A wire network of six cells at flux 3/10 per square

1 · 2 · · ·
1 · 3 3 3 3
1 1 4 3 3 ·
5 1 · · · ·
6 · · · · ·

Equal digits mark the unit squares of one cell, and thin wires follow the cells' outlines. With f = 3/10 flux quanta per square, bound the lowest eigenvalue λ of (−i d/ds − a)², where a is the vector potential along a wire and junctions are Kirchhoff. In a superconductor, λ sets the Little–Parks shift of Tc.

Bounds are rounded outwards (lower ones down, upper ones up). Percentages come from the printed bounds.

From the picture's lower left corner, the junctions are at A(2, 4), B(3, 4), C(2, 3), D(0, 2), E(2, 2), F(3, 2), G(0, 1), H(1, 1). A ring of length P whose flux is δ from an integer costs at least (2πδ/P)². Share out each wire's kinetic energy among rings:

cells enclosed | wires | P | flux | level | share | share×level ≥
1 | CD CE DH EH | 12 | 3/2 | π²/144 | 3/10 | 0.0205
2 | AB AB′ | 4 | 3/10 | 9π²/400 | 1/5 | 0.0444
3 | AB AC BF CF | 12 | 9/5 | π²/900 | 1/5 | 0.0021
4 | CE CF EF | 4 | 3/10 | 9π²/400 | 1/10 | 0.0222
5 | DG DH GH | 4 | 3/10 | 9π²/400 | 1/10 | 0.0222
6 | GH GH′ | 4 | 3/10 | 9π²/400 | 1/10 | 0.0222
2, 3, 4 | AB′ AC BF CE EF | 14 | 12/5 | 4π²/1225 | 3/5 | 0.0193
1, 4, 5, 6 | CD CF DG EF EH GH′ | 16 | 12/5 | π²/400 | 1/10 | 0.0024
1, 2, 3, 4, 5, 6 | AB′ AC BF CD DG EF EH GH′ | 26 | 9/2 | π²/676 | 1/5 | 0.0029

No wire's shares may exceed 1 in all, and each wire collects share×level from every ring through it. The phase θ is for later.

wire | cells beside it | ℓ | θ = 2πf∫x dy | share used | cost per probability
AB | 2, 3 | 1 | 0 | 2/5 | 0.0444 + 0.0021 = 0.0465
AB′ | 2 | 3 | −3π/5 | 1 | 0.0444 + 0.0193 + 0.0029 = 0.0666
AC | 3 | 1 | −6π/5 | 1 | 0.0021 + 0.0193 + 0.0029 = 0.0243
BF | 3 | 8 | −33π/5 | 1 | 0.0021 + 0.0193 + 0.0029 = 0.0243
CD | 1 | 7 | 6π/5 | 3/5 | 0.0205 + 0.0024 + 0.0029 = 0.0258
CE | 1, 4 | 1 | −6π/5 | 1 | 0.0205 + 0.0222 + 0.0193 = 0.0620
CF | 3, 4 | 2 | −9π/5 | 2/5 | 0.0021 + 0.0222 + 0.0024 = 0.0267
DG | 5 | 1 | 0 | 2/5 | 0.0222 + 0.0024 + 0.0029 = 0.0275
DH | 1, 5 | 2 | −3π/5 | 2/5 | 0.0205 + 0.0222 = 0.0427
EF | 4 | 1 | 0 | 1 | 0.0222 + 0.0193 + 0.0024 + 0.0029 = 0.0468
EH | 1 | 2 | −6π/5 | 3/5 | 0.0205 + 0.0024 + 0.0029 = 0.0258
GH | 5, 6 | 1 | 0 | 1/5 | 0.0222 + 0.0222 = 0.0444
GH′ | 6 | 3 | 3π/5 | 2/5 | 0.0222 + 0.0024 + 0.0029 = 0.0275

The cheapest wire bounds the whole, so λ ≥ 0.0243, set by AC and BF. From above, London's trial state has constant modulus. If its phase winds (2, 0, 2, 0, 0, 0) times around the cells, its loop currents 2πj obey Kirchhoff's equations, with lengths as resistances and winding − flux as the source:

12j₁ − j₄ − 2j₅ = 2 − 3/2
4j₂ − j₃ = −3/10
−j₂ + 12j₃ − 2j₄ = 2 − 9/5
−j₁ − 2j₃ + 4j₄ = −3/10
−2j₁ + 4j₅ − j₆ = −3/10
−j₅ + 4j₆ = −3/10

Thus j ≈ (0.0210, −0.0753, −0.0013, −0.0704, −0.0888, −0.0972), and Σj×(right side) ≈ 0.1098. Times 4π², over the total length 33, this gives λ ≤ 0.1314. The windings (1, 0, 2, 0, 0, 0) give the next-lowest value, 0.1933.

Solving on each wire gives an exact count. The levels below k² number Σ⌊kℓ/π⌋ plus the negative pivots of the Hermitian matrix with diagonal Σ cot kℓ and off-diagonals −Σexp(iθ)/sin kℓ.

Here every kℓ is below π, so only the pivots count.

k | pivots, A to H | count
0.2672 | 8.27, 2.41, 5.82, 4.85, 6.44, 0.398, 4.44, 0.061 | 0
0.2673 | 8.27, 2.41, 5.82, 4.84, 6.43, 0.391, 4.42, −0.052 | 1

The count gives 0.071395 ≤ λ ≤ 0.071450. The rings reach 34% of that upper bound, and London's exceeds it by 84%.

The three methods at this and other fields:

flux f | rings' bound, best shares | λ | London's bound | windings
1/16 | 0.0186 | 0.0388 to 0.0389 | 0.0423 | (0, 0, 0, 0, 0, 0)
1/8 | 0.0159 | 0.0293 to 0.0294 | 0.0326 | (1, 0, 1, 0, 0, 0)
3/16 | 0.0262 | 0.0492 to 0.0493 | 0.0586 | (1, 0, 1, 0, 0, 0)
1/4 | 0.0503 | 0.0778 to 0.0779 | 0.123 | (1, 0, 2, 0, 0, 0)
3/10 | 0.0250 | 0.071395 to 0.071450 | 0.132 | (2, 0, 2, 0, 0, 0)
3/8 | 0.0277 | 0.0967 to 0.0968 | 0.226 | (2, 0, 3, 0, 0, 0)
1/2 | 0.0588 | 0.0962 to 0.0963 | 0.275 | (2, 0, 3, 1, 1, 0)